Critical couplings of the tail ln(r)/r⁶ outside a hard core, from Birman–Schwinger traces

In the continuum in three dimensions, H = −∇² − g v(r) (ħ = 1, mass ½), with v(r) = ln(r)/r⁶ outside a hard core at r = 1, where the wavefunction vanishes. Bound states with ℓ = 0 appear at couplings g₁ < g₂ < …. Bound the first two from the sums Tₙ = Σⱼ gⱼ⁻ⁿ, then repeat for ℓ = 1 and for ℓ = 2.

Bounds are rounded outwards (lower ones down, upper ones up). Percentages come from the printed numbers.

At zero energy the decaying radial function is f/r, with f″ = −g v f and f(∞) = 1. It fits the core when the Jost function D(g) = f(1) vanishes. In f = Σ(−g)ⁿfₙ, with f₀ = 1, the step from v fₙ to fₙ₊₁ turns r^(−p) into r^(2−p)/((p − 2)(p − 1)). Logarithms follow by differentiating in p. With D = Σ(−g)ⁿdₙ:

v f₀ = ln(r)/r⁶
f₁ = 9/(400r⁴) + ln(r)/(20r⁴)
d₁ = 9/400 = 0.0225
v f₁ = 9 ln(r)/(400r¹⁰) + ln²(r)/(20r¹⁰)
f₂ = 1231/(9331200r⁸) + 83 ln(r)/(129600r⁸) + ln²(r)/(1440r⁸)
d₂ = 1231/9331200 ≈ 0.0001319230
d₃ ≈ 3.488095×10⁻⁷, d₄ ≈ 5.226571×10⁻¹⁰, d₅ ≈ 5.035013×10⁻¹³, d₆ ≈ 3.378735×10⁻¹⁶

Decimals are shown rounded, and later steps use unrounded values. D is the determinant Π(1 − g/gⱼ) of a positive kernel, so T₁ = d₁, T₂ = d₁T₁ − 2d₂, and so on by Newton's identities:

T₂ = 81/160000 − 1231/4665600 = 14137/58320000 ≈ 0.0002424040
T₃ = 14137/2592000000 − 1231/414720000 + 13386337/12792403353600 ≈ 3.532250×10⁻⁶
T₄ ≈ 7.947563×10⁻⁸ − 3.197866×10⁻⁸ + 7.848215×10⁻⁹ − 2.090628×10⁻⁹ ≈ 5.325456×10⁻⁸
T₅ ≈ 8.075530×10⁻¹⁰, T₆ ≈ 1.225913×10⁻¹¹

Positivity means Tₙ^(−1/n) < g₁ < Tₙ₋₁/Tₙ. By Bonferroni's inequalities, the first zero of D cut off at order n is a lower bound for odd n and an upper one for even n. A validated node count gives 65.8559325 < g₁ < 65.8559326, and brackets give each printed bound's relative error, from the middle of that interval.

n | Tₙ^(−1/n) | Tₙ₋₁/Tₙ | zero at order n
1 | 44.4 (33%) | none | 44.4 (33%)
2 | 64.2 (2.5%) | 92.9 (41%) | none
3 | 65.66 (0.30%) | 68.7 (4.3%) | 64.90 (1.5%)
4 | 65.828 (0.042%) | 66.33 (0.72%) | 65.922 (0.10%)
5 | 65.8515 (0.0067%) | 65.946 (0.14%) | 65.8530 (0.0045%)
6 | 65.85519 (0.0011%) | 65.874 (0.027%) | 65.856029 (0.00015%)

Four traces also define a 2×2 Ritz problem, (T₁ − gT₂)(T₃ − gT₄) = (T₂ − gT₃)², or g² − 791.0645g + 47917.66 = 0. Its roots G₁ ≈ 66.096 and G₂ ≈ 724.97 give g₁ ≤ 66.10, 1.9 times closer than T₃/T₄, and g₂ ≤ 725. Taking G₂⁻⁴ ≈ 3.62×10⁻¹² out of T₄ raises that trace's bound from 65.8280 to g₁ ≥ 65.8291, which removes 3.9% of its error. Taking G₁⁻² ≈ 0.00022890 out of T₂ gives g₂ ≥ 272, which is 17% below the node count's g₂ ≈ 327.08.

For ℓ = 1, the divisor is (p − 2)(p + 1):
v f₀ = ln(r)/r⁶
f₁ = 11/(784r⁴) + ln(r)/(28r⁴)
d₁ = 11/784 ≈ 0.01403061
v f₁ = 11 ln(r)/(784r¹⁰) + ln²(r)/(28r¹⁰)
f₂ = 2105/(33392128r⁸) + 127 ln(r)/(379456r⁸) + ln²(r)/(2464r⁸)
d₂ = 2105/33392128 ≈ 0.00006303881
d₃ ≈ 1.386555×10⁻⁷, d₄ ≈ 1.805940×10⁻¹⁰
T₂ = 121/614656 − 2105/16696064 = 28953/409053568 ≈ 0.00007078046
T₃ = 28953/29154363392 − 2105/2379948032 + 3750301/9015874560000 ≈ 5.245865×10⁻⁷
T₄ ≈ 7.360270×10⁻⁹ − 4.461916×10⁻⁹ + 1.945421×10⁻⁹ − 7.223760×10⁻¹⁰ ≈ 4.121399×10⁻⁹
Then g² − 1252.474g + 142245.5 = 0, so 124.81 ≤ g₁ ≤ 126.4 and, from T₂, 351 ≤ g₂ ≤ 1127.

For ℓ = 2, the divisor is (p − 2)(p + 3):
v f₀ = ln(r)/r⁶
f₁ = 13/(1296r⁴) + ln(r)/(36r⁴)
d₁ = 13/1296 ≈ 0.01003086
v f₁ = 13 ln(r)/(1296r¹⁰) + ln²(r)/(36r¹⁰)
f₂ = 1097/(30371328r⁸) + 179 ln(r)/(876096r⁸) + ln²(r)/(3744r⁸)
d₂ = 1097/30371328 ≈ 0.00003611959
d₃ ≈ 6.744973×10⁻⁸, d₄ ≈ 7.719937×10⁻¹¹
T₂ = 169/1679616 − 1097/15185664 = 52361/1845058176 ≈ 0.00002837905
T₃ = 52361/183938107392 − 1097/3027787776 + 221740339/1095830072303616 ≈ 1.247049×10⁻⁷
T₄ ≈ 1.250898×10⁻⁹ − 1.025040×10⁻⁹ + 6.765791×10⁻¹⁰ − 3.087975×10⁻¹⁰ ≈ 5.936396×10⁻¹⁰
Then g² − 1864.520g + 343871.5 = 0, so 202.60 ≤ g₁ ≤ 207.6 and, from T₂, 440 ≤ g₂ ≤ 1657.

In these two cases node counts give g₁ ≈ 125.01 and 203.38, and g₂ ≈ 445.71 and 584.79, so g₂/g₁ goes from 4.97 to 3.57 and 2.88. Bargmann's 1/T₁ now falls short of g₁ by 43% and 51%, and T₂^(−1/2) by 4.9% and 7.7%. Since 207.6 < 272, the first ℓ = 2 level binds before the second ℓ = 0 level.